Bose–Hubbard model on the rhombic chain at filling 1

Each site of the infinite rhombic chain (each hub A is linked to the next through two B sites in parallel) holds any number of bosons, n = b†b. An A site (1/3 of all) has 4 neighbours, and a B site has 2 neighbours.
H = −Σ_⟨ij⟩ K_ij + Σ u_i, with K_ij = b_i†b_j + h.c. and u = 6n(n − 1).
Bound e, the lowest energy per site at mean density ⟨n⟩ = 1.

Bounds and percentage ranges are rounded outwards (lower ends down, upper ends up). Gaps and other percentages come from the printed numbers.

Anderson's bound writes H as a sum of overlapping cluster Hamiltonians h, each at least its lowest level. A chemical potential handles the density: replacing u by v = u − 6n shifts e by −6. Each h conserves N = Σ n, so small N can be diagonalized (levels at or near the minimum are rounded down, to certified floors). For the tail of large N, h is bounded by a sum of one-site floors, since ±K_ij ≤ n_i + n_j.
A bond, from A to B, has h = −K₁₂ + ¼v₁ + ½v₂. On |0, 2⟩, |1, 1⟩, |2, 0⟩ it is [0, −√2, 0; −√2, −9/2, −√2; 0, −√2, 0]. For N = 0…3 the lowest levels are 0, −3.5, −5.2604, −4.679. For whole n the floor is 1.5n² − 4n ≥ 2n − 6 on A and 3n² − 7n ≥ 2n − 6 on B, so h ≥ 2N − 12, which is at least −4 from N = 4 on. So e ≥ 6 + 4/3 × (−5.2604) ≥ −1.014.

For the star of bonds around an A site, let h be 0.91u − 3.46n at the centre, plus the mean of 1.14u − 2.62n − 2.96K over its 4 neighbours. For N = 0…7 the lowest levels are 0, −4.096, −5.503, −6.531, −7.21, −7.4498, −6.001, −3.904. For whole n the floor is 5.46n² − 11.88n ≥ 2.1n − 8.52 on the centre and 1.71n² − 3.105n ≥ 2.1n − 3.57 on each of 4 tips, so h ≥ 2.1N − 22.8, which is at least −6 from N = 8 on.
For the star of bonds around a B site, let h be 0.43u − 2.22n at the centre, plus the mean of 0.045u − 0.035n − 0.52K over its 2 neighbours. For N = 0…7 the lowest levels are 0, −2.28, −2.43, −2.4947, −2.398, −2.185, −1.828, −1.346. For whole n the floor is 2.58n² − 5.32n ≥ 0.45n − 3.19 on the centre and 0.135n² − 0.4125n ≥ 0.45n − 1.3725 on each of 2 tips, so h ≥ 0.45N − 5.935, which is at least −2.335 from N = 8 on.
The stars add up to H with u replaced by u − 3.53n, so e ≥ 3.53 + 1/3 × (−7.4498) + 2/3 × (−2.4947) ≥ −0.617.

Trial states bound e from above. The best Gutzwiller product of one-site states that was found has probabilities P(0), P(1), … ≈ 0.093, 0.805, 0.100, 0.002, <0.001, … with |⟨b⟩| = 0.70 on A, and 0.059, 0.887, 0.053, 0.001, <0.001, … with |⟨b⟩| = 0.54 on B. From its unrounded amplitudes, on-site energy 0.856 and hopping −1.013 give e ≤ −0.157. Products of clusters of 2 and 1 sites, holding 1/4 of the bonds, give −0.207. A pair gas starts from n = 1 everywhere, with energy 0. Exciting a bond to (|2, 0⟩ + |0, 2⟩)/√2 costs Δ = 12, with matrix element τ = 2. Let ψ be the square root of a distribution that excites disjoint bonds with weight y² each, y = 0.15. As ψ ≥ 0 and no off-diagonal element of H is positive, other hops can be dropped, and a bond that is excited with probability w adds at most w(Δ − 2τ/y). The monomer–dimer recursion gives w ≥ 0.02025. With 4/3 bonds per site that adds at most −0.396, so e ≤ −0.396. Matrix-product states of bond dimension 2, 4, 8 and 12 give −0.305, −0.454, −0.481 and −0.483.

In the table, a cluster's bonds first have equal weights within a class, each with its share of its ends. Then each u, n and bond gets its own weight. The chemical potential is optimized for every entry. Sectors up to the listed N (lower for a row's smaller clusters) are certified one by one, on symmetric states, which hold the lowest level by Perron–Frobenius. A double star is a bond and every bond that touches it. 'With all neighbours' adds every adjacent site, and all bonds among them. A ball of radius 2 has the sites within two steps of one, and their bonds. An asterisk means that the tail's floor is reached, so a higher N could do better. Gaps from the reweighted bounds to −0.483 are relative to T = 1.04, the size of the hopping energy in the matrix-product state.
clusters | sites | N ≤ | states in the largest sector | e ≥ (equal) | e ≥ (reweighted) | gap | seconds
bonds | 2 | 24 | 25 | −1.014 | −1.014 | 51% | 0.09
4-rings | 4 | 8 | 55 | −0.647 | −0.647 | 16% | 0.08
stars | 5, 3 | 10 | 94 | −0.661 | −0.617 | 13% | 0.2
double stars | 6 | 25 | 30526 | −0.606 | −0.544 | 5.9% | 22
bonds with all neighbours | 6 | 15 | 5016 | −0.583 | −0.540* | 5.5% | 2
4-rings with all neighbours | 8 | 15 | 17656 | −0.552 | −0.515 | 3.1% | 3
balls of radius 2 | 7, 8 | 19 | 62701 | −0.558 | −0.512 | 2.8% | 36

Once averaged over the lattice's symmetries, a state has the same ⟨n⟩, ⟨u⟩ and ⟨K⟩ throughout each class, and reweighting exploits that. The optimum of the equally weighted balls of radius 2 has these uncertified averages (leaving out a cluster whose bonds' best weights are nearly 0, where any missing share lies):
part | averages | its best share of the class's u or K
α: 1 A site of degree 4 | ⟨n⟩ = 1.01, ⟨u⟩ = 0.93 | 0.91
β: 4 B sites of degree 2 | ⟨n⟩ = 0.99, ⟨u⟩ = 0.51 | 0.98
γ: 2 A sites of degree 2 | ⟨n⟩ = 1.01, ⟨u⟩ = 0.76 | 0.07
4 bonds α–β | ⟨K⟩ = 0.83 | 0.74
4 bonds β–γ | ⟨K⟩ = 0.96 | 0.24
After reweighting, ⟨u⟩ = 0.93 on A sites, ⟨u⟩ = 0.49 on B sites and ⟨K⟩ = 0.86 on bonds. Leaving the weights of n, of u or of the bonds unoptimized gives −0.537, −0.552 or −0.543. With all weights free, also making equivalent sites agree on every P(n) up to n = 4 adds nothing visible. Thus −0.512 ≤ e ≤ −0.483, and the Gutzwiller bound is too high by 31% to 35% of T.

With the hopping scaled by s, using reweighted bonds with all neighbours:
s | e ≥ | Gutzwiller e ≤ | its largest |⟨b⟩|
1/4 | −0.029 | 0.000 | 0
1/2 | −0.120 | 0.000 | 0
3/4 | −0.285 (limited by the tail) | −0.001 | 0.25
5/4 | −0.886 (limited by the tail) | −0.473 | 0.82
3/2 | −1.310 (limited by the tail) | −0.880 | 0.88
2 | −2.317 (limited by the tail) | −1.851 | 0.95
As e is concave in s, the true hopping energy at s = 1 is at least (−0.886 + 0.483)/0.25 = −1.612 and at most (−0.483 + 0.285)/0.25 = −0.792.